Diamagnetism and the Landau bound combined

(a) A particle in the plane has H = Π² + V, where Π = p − A and ħ = 2m = 1. The field curl A is B = 3r/4 + 8, and V = r². Enclose its lowest energy E₀ over all angular momenta.
(b) As in (a), with B = 3r/2 + 8.
(c) As in (a), with B = 6r + 8.

Bounds are rounded outwards (lower ones down, upper ones up). Gaps and percentages come from the rounded numbers as printed.

(a) As [Π₁, Π₂] = iB, Π² − B is a square. By the diamagnetic inequality also Π² ≥ div W − W² for any radial field W, with div W = W′ + W/r. Mixing them in shares θ and 1 − θ gives H ≥ U = V + θB + (1 − θ)(div W − W²).

θ = 1 has U = r² + 3r/4 + 8, and so E₀ ≥ 8.

θ = 0 with W = r has
  U = r² + (2 − r²) = 2
so E₀ ≥ 2.

θ = 9/10 with W = 3r + 1/2 has
  U = r² + (9/10)(3r/4 + 8) + (1/10)(−9r² − 3r + 23/4 + 1/(2r)) = r²/10 + 3r/8 + 311/40 + 1/(20r)
  r(U − 161/20) = r³/10 + 3r²/8 − 11r/40 + 1/20 = (r − 1/3)²(r/10 + 53/120) + r/120 + 1/1080 ≥ 0
so E₀ ≥ 161/20 = 8.05.

Upper bound. Take A azimuthal, of size r²/4 + 4r. Radial states see the potential r⁴/16 + 2r³ + 17r². The state ψ = e^(−a²r²/2) has ⟨rⁿ⁺²⟩/⟨rⁿ⟩ = (n + 2)/(2a²) and ⟨r⟩ = √π/(2a), and kinetic energy a². So ⟨H⟩ = a² + 1/(8a⁴) + 3√π/(2a³) + 17/a², which has a minimum near a = 2.09, and a = 17/8 gives E₀ ≤ 289/64 + 512/83521 + 768√π/4913 + 64/17 < 8.564.

So 8.050 ≤ E₀ ≤ 8.564, a gap of 6.2% of ⟨Π²⟩ (8.33). Numerically (uncertified) E₀ ≈ 8.5573. On the same scale the lower bounds 8.000, 2.000 and 8.050 miss it by 6.7%, 79% and 6.1%, and the upper by 0.080%.

(b) θ = 1 has U = r² + 3r/2 + 8, and so E₀ ≥ 8.

θ = 0 with W = r has
  U = r² + (2 − r²) = 2
so E₀ ≥ 2.

θ = 9/10 with W = 3r + 1 has
  U = r² + (9/10)(3r/2 + 8) + (1/10)(−9r² − 6r + 5 + 1/r) = r²/10 + 3r/4 + 77/10 + 1/(10r)
  r(U − 33/4) = r³/10 + 3r²/4 − 11r/20 + 1/10 = (r − 1/3)²(r/10 + 383/480) + (3/160)(r − 7/9)² ≥ 0
so E₀ ≥ 33/4 = 8.25.

Upper bound. Take A azimuthal, of size r²/2 + 4r. Radial states see the potential r⁴/4 + 4r³ + 17r². The state ψ = e^(−a²r²/2) has ⟨rⁿ⁺²⟩/⟨rⁿ⟩ = (n + 2)/(2a²) and ⟨r⟩ = √π/(2a), and kinetic energy a². So ⟨H⟩ = a² + 1/(2a⁴) + 3√π/a³ + 17/a², which has a minimum near a = 2.14, and a = 11/5 gives E₀ ≤ 121/25 + 625/29282 + 375√π/1331 + 425/121 < 8.874.

So 8.250 ≤ E₀ ≤ 8.874, a gap of 7.2% of ⟨Π²⟩ (8.64). Numerically (uncertified) E₀ ≈ 8.8567. On the same scale the lower bounds 8.000, 2.000 and 8.250 miss it by 9.9%, 79% and 7.0%, and the upper by 0.20%.

(c) θ = 1 has U = r² + 6r + 8, and so E₀ ≥ 8.

θ = 0 with W = r has
  U = r² + (2 − r²) = 2
so E₀ ≥ 2.

θ = 9/10 with W = 3r + 2 has
  U = r² + (9/10)(6r + 8) + (1/10)(−9r² − 12r + 2 + 2/r) = r²/10 + 21r/5 + 37/5 + 1/(5r)
  r(U − 46/5) = r³/10 + 21r²/5 − 9r/5 + 1/5 = (81/20)(r − 2/9)² + r³/10 + 3r²/20 ≥ 0
so E₀ ≥ 46/5 = 9.2.

Upper bound. Take A azimuthal, of size 2r² + 4r. Radial states see the potential 4r⁴ + 16r³ + 17r². The state ψ = e^(−a²r²/2) has ⟨rⁿ⁺²⟩/⟨rⁿ⟩ = (n + 2)/(2a²) and ⟨r⟩ = √π/(2a), and kinetic energy a². So ⟨H⟩ = a² + 8/a⁴ + 12√π/a³ + 17/a², which has a minimum near a = 2.40, and a = 7/3 gives E₀ ≤ 49/9 + 648/2401 + 324√π/343 + 153/49 < 10.512.

So 9.200 ≤ E₀ ≤ 10.512, a gap of 13% of ⟨Π²⟩ (10.3). Numerically (uncertified) E₀ ≈ 10.4778. On the same scale the lower bounds 8.000, 2.000 and 9.200 miss it by 24%, 82% and 12%, and the upper by 0.33%.